Consistent marginals for the spin-(½, 3/2) Heisenberg chain with three-site exchange

Each cell n ∈ ℤ has spins aₙ and bₙ of lengths ½ and 3/2 (ħ = 1), and

H = Σₙ [aₙ·bₙ + bₙ·aₙ₊₁ + 0.05 {aₙ·bₙ, bₙ·aₙ₊₁}],

where braces are an anticommutator. Bound the ground-state energy per cell, e, by requiring a cluster's density matrix to look translation invariant.

Gaps and percentages come from the printed, rounded numbers, unless stated otherwise.

On the consecutive sites a₁, b₁, a₂, b₂, a₃, b₃ (written a₁…b₃), sharing each term equally among its copies gives

K = (1/3) (a₁·b₁ + a₂·b₂ + a₃·b₃) + (1/2) (b₁·a₂ + b₂·a₃) + (1/40) ({a₁·b₁, b₁·a₂} + {a₂·b₂, b₂·a₃}),

whose translates add up to H. The lowest sectors of K begin at −1.700 for total spin 1 (21 multiplets), −1.848 for 2 (25) and −1.9613 for 3 (20). So e ≥ −1.9613 (bounds are verified and rounded outwards). Averaged over translations, the true state has the same reduced density matrix (marginal) on a₁…b₂ and a₂…b₃, and minimizing ⟨K⟩ under that condition raises the bound to −1.8815. To see what matters, each row below requires one more operator to have the same mean on all its copies in the cluster. Each was picked for its gain and simplicity, from up to 13 tried at that step.

operator | copies' means in the previous optimal density matrix | e ≥ | part of the full gain so far | lost if only this row is dropped (from unrounded values)
aₙ·bₙ | −1.23, −0.80, −0.91 | −1.8924 | 86% | 74%
aₙ·bₙ₊₁ | −0.86, −0.57 | −1.8865 | 94% | 13%
bₙ·bₙ₊₁ | 2.104, 2.177 | −1.8818 | 99.6% | 6%

The multipliers of these conditions add terms that cancel between translates. Rounded, they give the certificate

K′ = 0.1 a₁·b₁ + 0.5 a₂·b₂ + 0.4 a₃·b₃ + 0.5 b₁·a₂ + 0.5 b₂·a₃ + 0.025 {a₁·b₁, b₁·a₂} + 0.025 {a₂·b₂, b₂·a₃} − 0.06 a₁·b₂ + 0.06 a₂·b₃ − 0.08 b₁·b₂ + 0.08 b₂·b₃.

The lowest sectors of K′ begin at −1.863 for total spin 2, −1.8818 for 3 and −1.879 for 4. So e ≥ −1.8818. The full −1.8815 uses all the conditions, in a separate certificate.

Matrix-product states of bond dimension χ give e ≤ −1.8731 (χ = 2), −1.87677 (χ = 4) and −1.87686 (χ = 8 to 32). The best product state found has −1.44375, so the correlation energy is about 0.43311. The table's three lower bounds impose no condition, equal means for the terms of H, and equal marginals. The gap from the third to −1.87686 is given relative to the correlation energy.

best cluster tried of each length | states | no condition | terms of H | marginals | gap | time
a₁b₁a₂ | 16 | −2.34375 | −2.34375 | −2.34375 | 108% | 0.04 s
a₁…b₂ | 64 | −2.000 | −1.911 | −1.911 | 7.9% | 0.08 s
b₁…b₃ | 256 | −1.904 | −1.892 | −1.892 | 3.5% | 0.1 s
a₁…b₃ | 512 | −1.9613 | −1.892 | −1.8815 | 1.1% | 0.2 s
b₁…b₄ | 2048 | −1.8923 | −1.8851 | −1.87768 | 0.19% | 0.6 s
a₁…b₄ | 4096 | −1.939 | −1.8847 | −1.87768 | 0.19% | 2 s

Hence −1.87768 ≤ e ≤ −1.87686. The lower bound comes from the marginals on a₁…b₄, by a separate certificate that is not printed. On a₁…b₄, operators outside H close 90% of the gap left at −1.8847.

uncertified mean | optimum on 6 spins | on 8 | trial state
aₙ·bₙ | −0.985 | −0.984 | −0.983
bₙ·aₙ₊₁ | −0.985 | −0.984 | −0.983
{aₙ·bₙ, bₙ·aₙ₊₁} | 1.789 | 1.794 | 1.796
aₙ·bₙ₊₁ | −0.606 | −0.564 | −0.553
bₙ·bₙ₊₁ | 2.119 | 2.094 | 2.087

The optimum has entropy 2.81 bits on a₁…b₃ but 2.98 on a₁…b₂, a drop that no translation-invariant state can have. On a₁…b₄ the drop is 0.31 bits.

With coefficient g on O = {aₙ·bₙ, bₙ·aₙ₊₁}, equal marginals within b₁…b₄ and freshly optimized trial states with χ ≤ 16 give:

g | e ≥ | e ≤ | product state | gap | ⟨O⟩ at the optimum | in the trial state
0.025 | −1.92268 | −1.92191 | −1.47188 | 0.17% | 1.806 | 1.807
0.05 | −1.87768 | −1.87686 | −1.44375 | 0.19% | 1.794 | 1.796
0.075 | −1.83300 | −1.83212 | −1.41563 | 0.21% | 1.780 | 1.783
0.1 | −1.78868 | −1.78772 | −1.38750 | 0.24% | 1.765 | 1.769
0.15 | −1.7014 | −1.7001 | −1.3313 | 0.35% | 1.726 | 1.733